Partition function of an Ising ferromagnet on a wheel of 11 spokes

Spins σ = ±1 on sites a to l have H = −ΣJσσ′ over 22 bonds.
J = 1: ab, ac, ad, ae, af, ag, ah, ai, aj, ak, al, bc, bl, cd, de, ef, fg, gh, hi, ij, jk, kl
Bound ln Z at kT = 3.

Bounds are rounded outwards (lower ones down, upper ones up), and the gaps between them come from the printed numbers.

As a trial state, keep only the tree ab, ac, ad, ae, af, ag, ah, ai, aj, ak, al. Correlations multiply along it, with t = tanh(1/3) = 0.3215, so the other bonds' J⟨σσ⟩ are: bc via a, t²; bl via a, t²; cd via a, t²; de via a, t²; ef via a, t²; fg via a, t²; gh via a, t²; hi via a, t²; ij via a, t²; jk via a, t²; kl via a, t². Gibbs–Bogoliubov adds (11t²)/T to 12 ln 2 + 11 ln cosh(1/3), so ln Z ≥ 9.296. Retuning the tree's correlations gives 9.727, with al moving most, to 0.64.

If a random tree contains each bond with probability ρ, then H is the mean of tree models with couplings J/ρ, and convexity bounds ln Z from above. With the two trees
ad, ah, ai, ak, bc, bl, cd, ef, fg, gh, jk
ab, ac, ae, af, ag, aj, al, de, hi, ij, kl
equally likely, ln Z ≤ 12 ln 2 + 11 ln cosh(2/3) ≤ 10.601. Over all 39,601 spanning trees, ρ is the effective resistance: 89/199 on ab, ac, ad, ae, af, ag, ah, ai, aj, ak, al; 110/199 on bc, bl, cd, de, ef, fg, gh, hi, ij, jk, kl. That gives 10.619.

Any n sites can hold Σρ ≤ n − 1, and within that limit the best ρ evens out |J|/ρ. The densest part is the whole graph, with Σ|J| = 22 for eleven tree bonds. So ln Z ≤ 12 ln 2 + 11 ln cosh(2/3) ≤ 10.601, whatever the signs.

Splitting Z by the relative signs of some spins merges them into one, which feels the sum of their fields. Each line bounds one branch's ln Z with its own best ρ, after any constant ΣJσσ′/T among the merged spins.
a = b: field 2c + d + e + f + g + h + i + j + k + 2l; 1/3 + 11 ln 2 + 10 ln cosh(7/10) ≤ 10.231
a = −b: field d + e + f + g + h + i + j + k; −1/3 + 11 ln 2 + 8 ln cosh(5/8) + 2 ln cosh(1/3) ≤ 8.871
a = b = g: field 2c + d + e + 2f + 2h + i + j + k + 2l; 2/3 + 10 ln 2 + 4 ln cosh(3/4) + 5 ln cosh(11/15) ≤ 9.871
a = b = −g: field 2c + d + e + i + j + k + 2l; 10 ln 2 + 7 ln cosh(2/3) + 2 ln cosh(1/3) ≤ 8.493
a = −b = g: field d + e + 2f + 2h + i + j + k; 10 ln 2 + 7 ln cosh(2/3) + 2 ln cosh(1/3) ≤ 8.493
a = −b = −g: field d + e + i + j + k; −2/3 + 10 ln 2 + 3 ln cosh(5/9) + 2 ln cosh(1/2) + 4 ln cosh(1/3) ≤ 7.165
a = b = g = j: field 2c + d + e + 2f + 2h + 2i + 2k + 2l; 1 + 9 ln 2 + 4 ln cosh(5/6) + 4 ln cosh(3/4) ≤ 9.5242
a = b = g = −j: field 2c + d + e + 2f + 2h + 2l; 1/3 + 9 ln 2 + 4 ln cosh(3/4) + 2 ln cosh(2/3) + 2 ln cosh(1/3) ≤ 8.1288
a = b = −g = j: field 2c + d + e + 2i + 2k + 2l; 1/3 + 9 ln 2 + 2 ln cosh(5/6) + 4 ln cosh(2/3) + 2 ln cosh(1/3) ≤ 8.1371
a = b = −g = −j: field 2c + d + e + 2l; −1/3 + 9 ln 2 + 4 ln cosh(2/3) + 3 ln cosh(1/3) ≤ 6.8986
a = −b = g = j: field d + e + 2f + 2h + 2i + 2k; 1/3 + 9 ln 2 + 2 ln cosh(5/6) + 4 ln cosh(2/3) + 2 ln cosh(1/3) ≤ 8.1371
a = −b = g = −j: field d + e + 2f + 2h; −1/3 + 9 ln 2 + 4 ln cosh(2/3) + 3 ln cosh(1/3) ≤ 6.8986
a = −b = −g = j: field d + e + 2i + 2k; −1/3 + 9 ln 2 + 2 ln cosh(2/3) + 2 ln cosh(1/2) + 4 ln cosh(1/3) ≤ 6.7785
a = −b = −g = −j: field d + e; −1 + 9 ln 2 + 2 ln cosh(1/2) + 4 ln cosh(1/3) ≤ 5.6968
The table sums Z over these branches and those of further splits, giving each its own retuned tree for the lower bound. The spins are picked greedily for the upper bound, in an untimed search. Gaps are relative to ln Z − 12 ln 2, which by enumeration is 1.693.
spins merged | ln Z ≥ | ln Z ≤ | gap | time
ab | 9.796 | 10.460 | 39% | 0.09 s
abg | 9.860 | 10.323 | 27% | 0.2 s
abgj | 9.932 | 10.207 | 16% | 0.3 s
abgjd | 9.981 | 10.110 | 7.6% | 0.2 s
abgjdh | 9.991 | 10.077 | 5.1% | 0.4 s
abgjdhe | 10.001 | 10.045 | 2.6% | 0.5 s
abgjdhek | 10.011 | 10.012 | 0.059% | 0.2 s

Of eleven rings of 3 bonds, none is frustrated; of eleven rings of 4 bonds, none is frustrated. Enumeration gives the levels −22 (×2), −16 (×22), −14 (×22), −12 (×22), … and ln Z = 10.011. Bethe's choice ρ = 1 gives 9.518, which the bounds already show to be too low. At other temperatures, without branching, ln Z is bounded as follows.
T | tree ≥ | exact | reweighted ≤
12 | 8.36 | 8.40 | 8.47
6 | 8.54 | 8.68 | 8.92
3/2 | 15.56 | 15.62 | 16.10
3/4 | 30.03 | 30.03 | 30.08